The first gap of the optical superlattice 1.5 cos 2x − 1.5 cos 6x − 1.5 cos 8x

An atom on the infinite line has H = −d²/dx² + V with V = 1.5 cos 2x − 1.5 cos 6x − 1.5 cos 8x, of period π, in recoil units. Bound the gap between bands 1 and 2.

Bounds are rounded outwards (lower ones down, upper ones up). Percentages, and bounds on the gap for this V, come from the printed numbers.

V is even, so by Floquet theory gap n lies between the levels aₙ and bₙ that grow out of cos nx and sin nx. Here they are a₁ and b₁, of antiperiod π. Subdividing the period proves V ≥ v = −2.21, against −4.5 from the amplitudes alone.

a₁ is the lowest level among cos x, cos 3x, cos 5x, …, where
V cos x = 0.75 cos x + 0.75 cos 3x − 0.75 cos 5x − 1.5 cos 7x − 0.75 cos 9x
V cos 3x = 0.75 cos x − 0.75 cos 3x − 0.75 cos 9x − 0.75 cos 11x
V cos 5x = −0.75 cos x + 0.75 cos 7x − 0.75 cos 11x − 0.75 cos 13x
Twice the mean of f(H − E)g, for f and g up to cos 5x, is the matrix

  [1.75 − E, 0.75, −0.75]
  [0.75, 8.25 − E, 0]
  [−0.75, 0, 25 − E]

At E = 1.641 its pivots in Gaussian elimination (exact in sign) are 0.109, 1.45 and −0.188. As one is negative, min–max gives a₁ < 1.641. On the omitted waves H − E ≥ q² + v − E, where q ≥ 7 is the wave number. So the Schur complement is at least the matrix minus Σ uuᵀ/(q² + v − E), with u each wave's column of couplings. For the lower bound take E = 1.587:

omitted | u | denominator
cos 7x | (−1.5, 0, 0.75) | 49 − 2.21 − 1.587 = 45.203
cos 9x | (−0.75, −0.75, 0) | 81 − 2.21 − 1.587 = 77.203
cos 11x | (0, −0.75, −0.75) | 121 − 2.21 − 1.587 = 117.203
cos 13x | (0, 0, −0.75) | 169 − 2.21 − 1.587 = 165.203

The entries that change are
(1, 1): 0.163 − 2.25/45.203 − 0.5625/77.203 ≈ 0.105939
(1, 2): 0.75 − 0.5625/77.203 ≈ 0.742714
(1, 3): −0.75 + 1.125/45.203 ≈ −0.725112
(2, 2): 6.663 − 0.5625/77.203 − 0.5625/117.203 ≈ 6.650915
(2, 3): 0 − 0.5625/117.203 ≈ −0.004799
(3, 3): 23.413 − 0.5625/45.203 − 0.5625/117.203 − 0.5625/165.203 ≈ 23.392352

The pivots become 0.106, 1.44 and 0.565. As none is negative, a₁ ≥ 1.587.

b₁ is the lowest level among sin x, sin 3x, sin 5x, …, where
V sin x = −0.75 sin x + 0.75 sin 3x + 0.75 sin 5x − 0.75 sin 9x
V sin 3x = 0.75 sin x + 0.75 sin 3x + 1.5 sin 5x − 0.75 sin 9x − 0.75 sin 11x
V sin 5x = 0.75 sin x + 1.5 sin 3x + 0.75 sin 7x − 0.75 sin 11x − 0.75 sin 13x
Up to sin 5x the matrix is

  [0.25 − E, 0.75, 0.75]
  [0.75, 9.75 − E, 1.5]
  [0.75, 1.5, 25 − E]

At E = 0.175 its pivots are 0.0750, 2.08 and −0.0244. As one is negative, b₁ < 0.175. For the lower bound take E = 0.168:

omitted | u | denominator
sin 7x | (0, 0, 0.75) | 49 − 2.21 − 0.168 = 46.622
sin 9x | (−0.75, −0.75, 0) | 81 − 2.21 − 0.168 = 78.622
sin 11x | (0, −0.75, −0.75) | 121 − 2.21 − 0.168 = 118.622
sin 13x | (0, 0, −0.75) | 169 − 2.21 − 0.168 = 166.622

The entries that change are
(1, 1): 0.082 − 0.5625/78.622 ≈ 0.074846
(1, 2): 0.75 − 0.5625/78.622 ≈ 0.742846
(2, 2): 9.582 − 0.5625/78.622 − 0.5625/118.622 ≈ 9.570104
(2, 3): 1.5 − 0.5625/118.622 ≈ 1.495258
(3, 3): 24.832 − 0.5625/46.622 − 0.5625/118.622 − 0.5625/166.622 ≈ 24.811817

The pivots become 0.0748, 2.20 and 1.19. As none is negative, b₁ ≥ 0.168.

So 1.412 ≤ a₁ − b₁ ≤ 1.473. With other numbers of waves in each sector:

waves | b₁ | a₁ | uncertainty/gap | time
1 | [0.13, 0.26] | [1.55, 1.76] | 24% | 2 ms
2 | [0.167, 0.192] | [1.583, 1.665] | 7.5% | 2 ms
3 | [0.1688, 0.1750] | [1.587, 1.641] | 4.2% | 4 ms
4 | [0.1688, 0.1750] | [1.5901, 1.5955] | 0.82% | 3 ms
5 | [0.168991, 0.169049] | [1.590280, 1.590335] | 0.0080% | 3 ms
6 | [0.1689926, 0.1689951] | [1.590280, 1.590298] | 0.0014% | 4 ms
7 | [0.16899268, 0.16899302] | [1.5902811, 1.5902850] | 0.00030% | 3 ms

The gap therefore lies in [1.42128808, 1.42129232]. Against a₁ ≈ 1.59028, the upper bound from three waves, 1.64082, is 0.05054 too high and the lower one, 1.58754, is 0.00274 too low. Using the smallest denominator throughout would leave it 0.00681 too low. Aronszajn's projection of V − v on the same waves leaves it 0.00164 too low.

A band's Wannier function is centred on x = 0 if its two edges have the same parity, and on π/2 otherwise (Kohn, Zak). Certified with up to 24 waves, and rounded outwards:

band | bottom | top | centre
1 | a₀ ≥ −0.30 | b₁ ≤ 0.17 | π/2
2 | a₁ ≥ 1.59 | b₂ ≤ 3.80 | π/2
3 | a₂ ≥ 4.21 | a₃ ≤ 8.33 | 0

Changing one amplitude:

amplitude of cos 8x | a₁ − b₁
1.5 | [1.50, 1.51]
0 | [1.46, 1.47]
−0.75 | [1.44, 1.45]
−1.5 | [1.42, 1.43]
−3 | [1.37, 1.38]
−4.5 | [1.33, 1.34]